Is there a complete gap above band 2 of a body-centred tetragonal lattice with space group I4₁/amd?

An atom in the infinite continuum has H = −∇² + V with

V = 3 (cos x cos z − sin y sin z).

The coordinates are the phases bᵢ·r of the conventional cell's reciprocal basis, so ∇² = ∂x² + ∂y² + 1.5∂z², with energies in units of ħ²b₁²/2m. Reciprocal vectors G = (h, j, l) have integer entries with h + j + l even, and |G|² = h² + j² + 1.5l². Bound Δ = min E₃(k) − max E₂(k), over the whole Brillouin zone of the primitive cell.

Bounds are rounded outwards (lower ones down, upper ones up), and squared distances are rounded up. Percentages and bounds on Δ come from the printed numbers, unless marked “before rounding” or “by slope”.

Term by term V ≥ −(3×2) = −6, and subdividing the cell proves V ≥ v = −4.25. Treated as separate oscillators (uncertified), the wells give Δ ≈ 2.1.

well at (in units of π) | per primitive cell | V | curvatures κ | quanta √(2κ) | lowest level
(0, 1/2, 3/4) | 2 | −4.24 | 2.12, 2.12, 6.36 | 2.06, 2.06, 3.57 | −0.40

Symmetry and time reversal leave 1/16 of the zone, a polyhedron with corners Γ = (0, 0, 0), (1/2, 1/2, 0), (1/2, 1/2, 1/2), (1, 0, 0), (1, 0, 1/6) and (0, 0, 5/6), where |k|² ≤ 25/24. Plane waves up to a cutoff give upper bounds. On the rest H(k) ≥ d(G) = (|G| − |k|max)² − 4.25. If every d exceeds 0.7, subtracting Σ V|G⟩⟨G|V/(d − 0.7) over them (Schur) gives a lower matrix, whose levels below 0.7 are lower bounds at every k. Where a coarse search puts the edges, the two matrices give:

G² up to | waves | least d | E₂ at Γ | E₃ at (1, 0, 0)
6.5 | 35 | (√8 − 1.02)² − 4.25 ≈ −1.0 | ≤ −0.232, no lower bound | ≤ 0.104, no lower bound
10.5 | 71 | (√14 − 1.02)² − 4.25 ≈ 3.2 | [−0.333, −0.278] | [−0.034, 0.050]
18.5 | 159 | (√20 − 1.02)² − 4.25 ≈ 7.7 | [−0.28865, −0.28810] | [0.02827, 0.02927]
28 | 273 | (√30.5 − 1.02)² − 4.25 ≈ 16.0 | [−0.288328, −0.288322] | [0.029031, 0.029074]

With 273 waves, the symmetry points and corners show that Δ ≤ 0.03 + 0.289 = 0.319:

k | levels for V = 0 | lower bands, roughly | E₂ | E₃
Γ | 0, 2 (×4) | −1.36 | [−0.289, −0.288] | [0.397, 0.398]
(1/2, 1/2, 0) | 1/2 (×2), 2 (×4) | −0.99 | [−0.991, −0.990] | [0.649, 0.650]
(1/2, 0, 1/2) | 5/8 (×2), 13/8 (×4) | −1.15 | [−0.711, −0.710] | [0.214, 0.215]
(1/2, 1/2, 1/2) | 7/8 (×4) | −0.97 | [−0.975, −0.974] | [0.498, 0.499]
(1, 0, 0) | 1 (×4) | −0.88 | [−0.884, −0.883] | [0.029, 0.030]
(1, 0, 1/6) | 25/24 (×5) | −1.00 | [−0.761, −0.760] | [0.050, 0.051]

In between, use that H(k) − |k|² is affine in k. Cut the domain into eight cells and freeze the two lowest states of each centre. Their top Ritz value is at least E₂ and convex in k, so the corners prove E₂ ≤ 0.071:

corners (worst 6 cells) | top Ritz value there
Γ, (1/2, 1/2, 1/2), (1/2, 0, 1/12), (1/2, 0, 1/2) | 0.071, −0.686, −0.547, −0.594
Γ, (1/2, 1/2, 0), (1/2, 1/2, 1/2), (1/2, 0, 1/12) | 0.054, −0.873, −0.700, −0.519
Γ, (1/2, 1/2, 0), (1, 0, 0), (1, 0, 1/6) | 0.052, −0.751, −0.655, −0.593
Γ, (1/4, 1/4, 1/4), (1/2, 0, 1/2), (0, 0, 5/12) | −0.005, −0.518, −0.598, −0.299
(1/4, 1/4, 1/4), (1/2, 1/2, 1/2), (1/2, 0, 1/2), (0, 0, 5/12) | −0.552, −0.835, −0.604, −0.224
(0, 0, 5/12), (1/2, 1/2, 1/2), (1/2, 0, 1/2), (0, 0, 5/6) | −0.291, −0.706, −0.599, −0.449

For E₃, cut the domain afresh, and in each cell add to the lower matrix a large multiple of the projector on the centre's two lowest states. That has rank two, so the least eigenvalue μ is still at most E₃. For any point c, μ − |k − c|² is concave in k, so its least value at the corners bounds the whole cell. With rounded entries this gives E₃ ≥ −0.233:

corners (worst 6 cells) | μ there | c | squared distance to c | least difference
Γ, (1/2, 1/2, 1/2), (1/2, 0, 1/2), (0, 0, 5/6) | 0.239, 0.349, 0.164, −0.120 | (0, 0, 0.56) | 0.471, 0.506, 0.256, 0.113 | −0.233
(1/2, 0, 1/12), (1/2, 1/2, 1/2), (1, 0, 1/6), (1/2, 0, 1/2) | 0.140, 0.284, −0.161, 0.171 | (0.92, 0.08, 0.22) | 0.211, 0.471, 0.018, 0.301 | −0.187
(1/2, 0, 1/12), (1/2, 1/2, 0), (1/2, 1/2, 1/2), (1, 0, 1/6) | 0.059, 0.523, 0.310, −0.159 | (0.93, 0.07, 0.22) | 0.218, 0.443, 0.488, 0.015 | −0.178
(1/2, 0, 0), (1/2, 1/2, 0), (1, 0, 0), (1/2, 0, 1/12) | 0.136, 0.473, −0.176, 0.138 | (1, 0, 0) | 0.250, 0.500, 0, 0.261 | −0.176
(1/2, 0, 1/12), (1/2, 1/2, 0), (1, 0, 0), (1, 0, 1/6) | 0.140, 0.440, −0.101, −0.079 | (0.99, 0, 0.04) | 0.243, 0.493, 0.003, 0.025 | −0.104
Γ, (1/2, 1/2, 0), (1/2, 1/2, 1/2), (1/2, 0, 1/12) | 0.147, 0.602, 0.317, 0.045 | (0.32, 0.14, 0.17) | 0.166, 0.206, 0.326, 0.064 | −0.019

Conversely, E₂ ≥ −0.288328 at Γ and E₃ ≤ 0.029074 at (1, 0, 0), so Δ ≤ 0.317402. The slack is the distance to that, as a share of its size. Now bisect the worst cell repeatedly, each half keeping its parent's bound if that is better. Here the corner values and distances aren't rounded. For comparison, the last column uses only that √(E + 4.25) has slope at most 1 in k, with at least as many cells.

cells | max E₂ ≤ | min E₃ ≥ | Δ ≥ | slack | time | Δ ≥, by slope
3 + 3 | 0.170 | −0.643 | −0.813 | 356% | 0.2 s | −4.579
8 + 8 | 0.071 | −0.232 | −0.303 | 195% | 0.7 s | −3.359
40 + 40 | −0.255 | −0.007 | 0.248 | 22% | 3.5 s | −1.634
200 + 200 | −0.288317 | 0.029020 | 0.317337 | 0.020% | 18 s | −0.606

So 0.317337 ≤ Δ ≤ 0.317402, and the gap is complete. Before rounding, the cutoff's uncertainty in the two levels behind the upper bound makes up 75% of this interval. Discarding the cells whose bounds rule them out puts the maximum within 0.014 of Γ and the minimum within 0.078 of (1, 0, 0), up to symmetry, so the gap is indirect. The oscillator estimate is about 6.6 times the gap.

The same proof at other depths gives:

V scaled by | max E₂ | min E₃ | Δ
0.25 | [1.632, 1.633] | [0.922, 0.930] | [−0.711, −0.702]
0.5 | [1.042, 1.043] | [0.726, 0.728] | [−0.317, −0.314]
0.75 | [0.394, 0.395] | [0.418, 0.419] | [0.023, 0.025]
1 | [−0.288328, −0.288317] | [0.029020, 0.029074] | [0.317337, 0.317402]

The gap opens between 0.5 and 0.75 times this depth.